Sums of squares for a spin-½ chain of period two with XYY, XZX and XZ terms

Each cell n ∈ ℤ has two spins ½, with Pauli matrices (Xₙ, Yₙ, Zₙ) and (X′ₙ, Y′ₙ, Z′ₙ), and

H = Σₙ [−X′ₙYₙ₊₁Y′ₙ₊₁ + XₙY′ₙYₙ₊₁ + 0.5 XₙZ′ₙXₙ₊₁ + 0.75 X′ₙZₙ₊₁].

Bound the ground-state energy per cell, e, by writing H as a constant plus squares.

Bounds are rounded outwards (lower ones down, upper ones up), but values after ≈ are rounded to the nearest. Gaps come from the printed numbers.

Term by term, e ≥ −3.25. Anticommuting terms do better: (−X′₁Y₂Y′₂ + 0.75X′₁Z₂ + X₂Y′₂Y₃)² = 2.5625, which leaves 0.5X₁Z′₁X₂, so e ≥ −√2.5625 − 0.5 ≥ −2.101.

A square A†A has a nonnegative mean, and a Pauli string's lies in [−1, 1]. Write ≃ for equality once summed over translates.
A = 9 + 6X′₁Z₂ + 6X₁Y′₁Y₂ − 8X′₁Y₂Y′₂ + 2X₂Y′₂Y₃ has A†A = 221 + 108X′₁Z₂ + 108X₁Y′₁Y₂ + 72X₁Z′₁X₂ − 144X′₁Y₂Y′₂ + 36X₂Y′₂Y₃ ≃ 221 + 108X′₁Z₂ + 144X₁Y′₁Y₂ + 72X₁Z′₁X₂ − 144X′₁Y₂Y′₂.
The summand of H is then ≃ (1/144) A†A − 221/144, so e ≥ −221/144 ≈ −1.5347.

Matrix-product states of bond dimension χ give e ≤ −1.160 (χ = 2), −1.173 (χ = 4), −1.179 (χ = 8), −1.180 (χ = 16) and −1.181 (χ = 32). The best product state found has −0.877, which puts the correlation energy at about 0.304. Gaps to −1.181 below are fractions of that.

A semidefinite program finds the best squares built from all strings, of limited length, in a window of sites (ordered 1, 1′, 2, …), with leftover terms of H bounded by their size:

most factors | most sites spanned | window | strings | e ≥ | gap | time
1 | 1 | 4 | 13 | −3.25 | 681% | 0.01 s
1 | 1 | 12 | 37 | −3.25 | 681% | 0.01 s
2 | 2 | 4 | 40 | −1.605 | 139% | 0.02 s
2 | 2 | 10 | 112 | −1.605 | 139% | 0.03 s
2 | 3 | 6 | 100 | −1.427 | 81% | 0.04 s
3 | 3 | 4 | 112 | −1.531 | 115% | 0.03 s
3 | 3 | 6 | 208 | −1.307 | 41% | 0.06 s
2 | 3 | 10 | 184 | −1.427 | 81% | 0.05 s
3 | 3 | 8 | 304 | −1.301 | 39% | 0.1 s
3 | 3 | 12 | 496 | −1.301 | 39% | 0.3 s
3 | 4 | 6 | 397 | −1.276 | 31% | 0.2 s
4 | 4 | 6 | 640 | −1.270 | 29% | 0.4 s
4 | 4 | 8 | 1024 | −1.246 | 21% | 2 s

So −1.246 ≤ e ≤ −1.181. The lower bound comes from the row (4, 4, 8), by a separate certificate that is not printed.

uncertified mean | best row's optimum | trial state
X′ₙYₙ₊₁Y′ₙ₊₁ | 0.578 | 0.455
XₙY′ₙYₙ₊₁ | −0.356 | −0.361
XₙZ′ₙXₙ₊₁ | −0.417 | 0.038
X′ₙZₙ₊₁ | −0.137 | −0.512